The one-dimensional exponential model of [Be–H]⁺

Four electrons on a continuous line repel by w(r) = exp(−r/3), in atomic units. Fixed nuclei of charges 4 and 1 at x = −1.25 and 1.25 attract each with v(x) = −4 exp(−|x + 1.25|/3) − exp(−|x − 1.25|/3). E is the lowest singlet, and E′ the second singlet. Nuclear repulsion is not included.

Bounds, including those on v, orbital energies and Onsager's cost, are rounded outwards (lower ones down, upper ones up). Gaps and the percentage recovered come from the printed numbers.

Cutting the line at ±14 with Neumann conditions can only lower E, and v ≥ −0.064 outside. With one, two, three or four electrons out there, their repulsion dropped and the rest bounded as below, the energy is at least −7.853 − 0.064 = −7.917, −6.356 − 2 × 0.064 = −6.484, −3.563 − 3 × 0.064 = −3.755 or −4 × 0.064 = −0.256. So a lower bound for |x| < 14 holds on the whole line, up to −7.917.

At the nuclei, v(−1.25) = −4 − exp(−5/6) = −4.435 and v(1.25) = −4 exp(−5/6) − 1 = −2.738. Inside the cuts, orbitals 1 to 5 have energies of at least −3.563, −2.625, −2.052, −1.545, −1.135. Dropping w gives E ≥ −2 × 3.563 − 2 × 2.625 = −12.376.

Onsager: w is positive definite, so the four electrons with countercharges 2.3 and 0.9 at −1.25 and 1.25 have energy ≥ 0, self-terms included. In place of their repulsion, v becomes −1.7 exp(−|x + 1.25|/3) − 0.1 exp(−|x − 1.25|/3), at a cost of ½(4 + 2.3² + 0.9²)w(0) + 2.07w(2.5) ≤ 5.950. The new levels inside the cuts give E ≥ −2 × 1.256 − 2 × 0.728 − 5.950 = −9.918, recovering 68% of w's effect (about 3.59).

A preliminary trial state gives E ≤ −8.78. Bazley's inequality w ≥ P[P(w + c)⁻¹P]⁻¹P − c holds for any projection P and shift c > 0. If P keeps the orbital products with energy under the cutoff −8.78 + 6c, all others stay at or above −8.78, and a finite matrix gives the bound. Projected singly, the pairs in the orbitals (1,1,2,2), even or odd under exchange, would trade means for harmonic means:
pair | number | ⟨w⟩ | 1/⟨1/(w + 0.1)⟩ − 0.1
(1,1) even | 1 | 0.782 | 0.754
(1,2) odd | 3 | 0.635 − 0.072 ≈ 0.563 | 0.531
(1,2) even | 1 | 0.635 + 0.072 ≈ 0.707 | 0.661
(2,2) even | 1 | 0.623 | 0.543
First order is about −12.376 + 0.782 + 3 × 0.563 + 0.707 + 0.623 ≈ −8.575. The cutoff −8.18 keeps 113 singlets and gives −8.790. The best trial state's main configurations in the first eight orbitals have these uncertified weights.
orbitals | energy | in that matrix's lowest state | in the best trial state
(1,1,2,2) | −2 × 3.563 − 2 × 2.625 = −12.376 | 0.7773 | 0.7747
(1,1,2,4) | −2 × 3.563 − 2.625 − 1.545 = −11.296 | 0.1416 | 0.1429
(1,2,2,3) | −3.563 − 2 × 2.625 − 2.052 = −10.865 | 0.0299 | 0.0305
(1,1,2,3) | −2 × 3.563 − 2.625 − 2.052 = −11.803 | 0.0229 | 0.0229
(1,1,3,3) | −2 × 3.563 − 2 × 2.052 = −11.230 | 0.0194 | 0.0196
(1,1,4,4) | −2 × 3.563 − 2 × 1.545 = −10.216 | 0.0023 | 0.0024
(1,1,3,5) | −2 × 3.563 − 2.052 − 1.135 = −10.313 | 0.0012 | 0.0012
all others | – | 0.0054 | 0.0058

Rayleigh–Ritz with walls at ±14 gives upper bounds, and gaps are relative to w's effect, 3.59.
c | cutoff | Neumann states | lower | upper | gap | time
0.1 | −8.18 | 113 | −8.7895 | −8.7824 | 0.20% | 0.17 s
0.3 | −6.98 | 320 | −8.7862 | −8.7827 | 0.097% | 0.34 s
0.5 | −5.78 | 806 | −8.7849 | −8.7829 | 0.056% | 0.93 s
With fewer states, Neumann cuts at ±3 give −9.009 inside but only −11.370 outside, and walls there give −8.392. Neumann cuts at ±6 give −8.787 inside and −8.764 outside, and walls there give −8.781. Altogether −8.7849 ≤ E ≤ −8.7829.

The same method encloses the other state.
state | bound without w (inside the cuts) | main orbitals and weight | lower | upper | minus E
second singlet | −11.803 | (1,1,2,3), 58% | −8.3613 | −8.3594 | [0.4216, 0.4255]

Moving the two nuclei gives:
distance | nuclear repulsion | that plus E | E′ − E
1.5 | 4w(1.5) = 2.4261 | [−6.7988, −6.7966] | [0.4840, 0.4898]
2 | 4w(2) = 2.0537 | [−6.9606, −6.9570] | [0.4583, 0.4654]
2.5 | 4w(2.5) = 1.73839 | [−7.0466, −7.0445] | [0.4216, 0.4255]
3 | 4w(3) = 1.4715 | [−7.0865, −7.0832] | [0.3791, 0.3859]
4 | 4w(4) = 1.0544 | [−7.0897, −7.0865] | [0.3104, 0.3170]